A sum of squares for the Hubbard model on the complete bipartite graph of 2 + 3 sites

The operator cᵢσ removes an electron of spin σ, with nᵢσ = c†ᵢσcᵢσ and nᵢ = nᵢ↑ + nᵢ↓. Summing over both spins, over all sites and over the bonds 1–3, 1–4, 1–5, 2–3, 2–4, 2–5, H = −Σ t(c†ᵢσcⱼσ + h.c.) + Σ U nᵢ↑nᵢ↓. There are N particles. Enclose the lowest eigenvalue E₀ for
  t = 3 on 1–4, 2–4 and 1 elsewhere; U = 4; N = 6

Bounds are rounded outwards (lower ones down, upper ones up). Unless stated otherwise, percentages come from the rounded numbers as printed.

The aim is to write the energy as a constant plus squares A†A, whose means cannot be negative. H is unchanged by complex conjugation, ↑ ↔ ↓ and the site permutations (1 2) and (3 5). Average the ground state over the group that these generate, and write ≃ between operators that then have equal means. Then H ≃ −16c†₁↑c₃↑ − 24c†₁↑c₄↑ + 8n₁↑n₁↓ + 8n₃↑n₃↓ + 4n₄↑n₄↓. Take
  A₁ = 6c₁↑ + 4c₂↑ − 3c₃↑ − 9c₄↑ − 3c₅↑ + 2n₂↓c₂↑
    A₁†A₁ = 36n₁↑ + 16n₂↑ + 9n₃↑ + 81n₄↑ + 9n₅↑ + 20n₂↑n₂↓ + (24c†₁↑c₂↑ − 18c†₁↑c₃↑ − 54c†₁↑c₄↑ − 18c†₁↑c₅↑ − 12c†₂↑c₃↑ − 36c†₂↑c₄↑ − 12c†₂↑c₅↑ + 27c†₃↑c₄↑ + 9c†₃↑c₅↑ + 27c†₄↑c₅↑ + 12n₂↓c†₁↑c₂↑ − 6n₂↓c†₂↑c₃↑ − 18n₂↓c†₂↑c₄↑ − 6n₂↓c†₂↑c₅↑ + h.c.) ≃ 52n₁↑ + 18n₃↑ + 81n₄↑ + 48c†₁↑c₂↑ − 120c†₁↑c₃↑ − 180c†₁↑c₄↑ + 108c†₃↑c₄↑ + 18c†₃↑c₅↑ + 20n₁↑n₁↓ + 24n₁↑c†₁↓c₂↓ − 24n₁↑c†₁↓c₃↓ − 36n₁↑c†₁↓c₄↓
  A₂ = c†₄↑ − n₄↓c†₄↑
    A₂†A₂ = 1 − n₄↑ − n₄↓ + n₄↑n₄↓ ≃ 1 − 2n₄↑ + n₄↑n₄↓
  A₃ = 12c†₁↑ + 2c†₂↑ + 3c†₃↑ + 9c†₄↑ + 3c†₅↑ − 5n₁↓c†₁↑ + 3n₂↓c†₂↑
    A₃†A₃ = 247 − 144n₁↑ − 95n₁↓ − 4n₂↑ + 21n₂↓ − 9n₃↑ − 81n₄↑ − 9n₅↑ + 95n₁↑n₁↓ − 21n₂↑n₂↓ − (24c†₁↑c₂↑ + 36c†₁↑c₃↑ + 108c†₁↑c₄↑ + 36c†₁↑c₅↑ + 6c†₂↑c₃↑ + 18c†₂↑c₄↑ + 6c†₂↑c₅↑ + 27c†₃↑c₄↑ + 9c†₃↑c₅↑ + 27c†₄↑c₅↑ − 10n₁↓c†₁↑c₂↑ − 15n₁↓c†₁↑c₃↑ − 45n₁↓c†₁↑c₄↑ − 15n₁↓c†₁↑c₅↑ + 36n₂↓c†₁↑c₂↑ + 9n₂↓c†₂↑c₃↑ + 27n₂↓c†₂↑c₄↑ + 9n₂↓c†₂↑c₅↑ − 15n₁↓n₂↓c†₁↑c₂↑ + h.c.) ≃ 247 − 222n₁↑ − 18n₃↑ − 81n₄↑ − 48c†₁↑c₂↑ − 168c†₁↑c₃↑ − 252c†₁↑c₄↑ − 108c†₃↑c₄↑ − 18c†₃↑c₅↑ + 74n₁↑n₁↓ − 52n₁↑c†₁↓c₂↓ + 24n₁↑c†₁↓c₃↓ + 36n₁↑c†₁↓c₄↓ + 30n₁↑n₂↑c†₁↓c₂↓
  A₄ = 4c†₂↑ − n₁↓c†₁↑ − 4n₂↓c†₂↑
    A₄†A₄ = 16 + n₁↓ − 16n₂↑ − 16n₂↓ − n₁↑n₁↓ + 16n₂↑n₂↓ + (4n₁↓c†₁↑c₂↑ − 4n₁↓n₂↓c†₁↑c₂↑ + h.c.) ≃ 16 − 31n₁↑ + 15n₁↑n₁↓ + 8n₁↑c†₁↓c₂↓ − 8n₁↑n₂↑c†₁↓c₂↓
  A₅ = c†₃↑c†₃↓ (a Q condition, as squares of pairs c†c† are called)
    A₅†A₅ = 1 − n₃↑ − n₃↓ + n₃↑n₃↓ ≃ 1 − 2n₃↑ + n₃↑n₃↓
  (Σn − 6) ≃ −6 + 4n₁↑ + 4n₃↑ + 2n₄↑, whose mean is 0
Let W = 2A₁†A₁ + 140A₂†A₂ + 2A₃†A₃ + 7A₄†A₄ + 280A₅†A₅ + 140(Σn − 6), and compare it with the energy term by term:
operator | coefficient in W | in 36H
c†₁↑c₃↑ | 2·(−120) + 2·(−168) = −576 | −576
c†₁↑c₄↑ | 2·(−180) + 2·(−252) = −864 | −864
n₁↑n₁↓ | 2·20 + 2·74 + 7·15 = 293 | 288
n₃↑n₃↓ | 280 | 288
n₄↑n₄↓ | 140 | 144
n₁↑ | 2·52 + 2·(−222) + 7·(−31) + 140·4 = 3 | 0
c†₁↑c₂↑ | 2·48 + 2·(−48) = 0 | 0
n₁↑c†₁↓c₂↓ | 2·24 + 2·(−52) + 7·8 = 0 | 0
n₃↑ | 2·18 + 2·(−18) + 280·(−2) + 140·4 = 0 | 0
c†₃↑c₄↑ | 2·108 + 2·(−108) = 0 | 0
c†₃↑c₅↑ | 2·18 + 2·(−18) = 0 | 0
n₁↑c†₁↓c₃↓ | 2·(−24) + 2·24 = 0 | 0
n₄↑ | 2·81 + 140·(−2) + 2·(−81) + 140·2 = 0 | 0
n₁↑c†₁↓c₄↓ | 2·(−36) + 2·36 = 0 | 0
n₁↑n₂↑c†₁↓c₂↓ | 2·30 + 7·(−8) = 4 | 0
1 | 140 + 2·247 + 7·16 + 280 + 140·(−6) = 186 | 0
So 36H ≃ W − 186 − 3n₁↑ − 5n₁↑n₁↓ + 8n₃↑n₃↓ + 4n₄↑n₄↓ − 4n₁↑n₂↑c†₁↓c₂↓. As ⟨W⟩ ≥ 0 and products of n's have means in [0, 1] and the other terms in [−½, ½], E₀ ≥ (−186 − 3 − 5 − 2)/36 = −49/9 ≥ −5.4445.

For an upper bound, take the product (unnormalized; a ket lists its sites' occupations 0, ↑, ↓ or 2, and its own creation operators stand in the order of those sites, ↑ before ↓):
  |22↑0⟩ − 4|220↑⟩ − 4|2↑↓↑⟩ + 4|2↓↑↑⟩ − 2|202↑⟩ − 4|↑2↓↑⟩ + 3|↑↓2↑⟩ − |↑↓↑2⟩ + 4|↓2↑↑⟩ − 3|↓↑2↑⟩ + |↓↑↑2⟩ − 2|022↑⟩ on sites 1, 2, 4 and 5, with ⟨c†₁↑c₄↑⟩ = ⟨c†₁↓c₄↓⟩ = ⟨c†₂↑c₄↑⟩ = ⟨c†₂↓c₄↓⟩ = 36/109, ⟨c†₁↑c₅↑⟩ = ⟨c†₁↓c₅↓⟩ = ⟨c†₂↑c₅↑⟩ = ⟨c†₂↓c₅↓⟩ = 4/109, ⟨n₁↑n₁↓⟩ = ⟨n₂↑n₂↓⟩ = 53/109, ⟨n₄↑n₄↓⟩ = 26/109, ⟨n₅↑n₅↓⟩ = 2/109
  |↑⟩ on site 3
The blocks are created one after another. Between two of them, hopping has mean 0, and densities are independent. This gives −24·(36/109) − 8·(4/109) = −896/109 from the hopping and 8·(53/109) + 4·(26/109) + 4·(2/109) = 536/109 from the interaction. So ⟨H⟩ = −360/109 ≤ −3.3027.

Hence −5.4445 ≤ E₀ ≤ −3.3027, a gap of 26% of the energy that the trial state gains by hopping (8.220). Numerically (uncertified) E₀ ≈ −3.9094, so the lower bound has 72% of the slack. Of the unrounded lower bound's slack in the ground state, in shares rounded to add up, the squares in turn hold 21%, 41%, 9%, 5%, 11%, and the leftover terms 13%.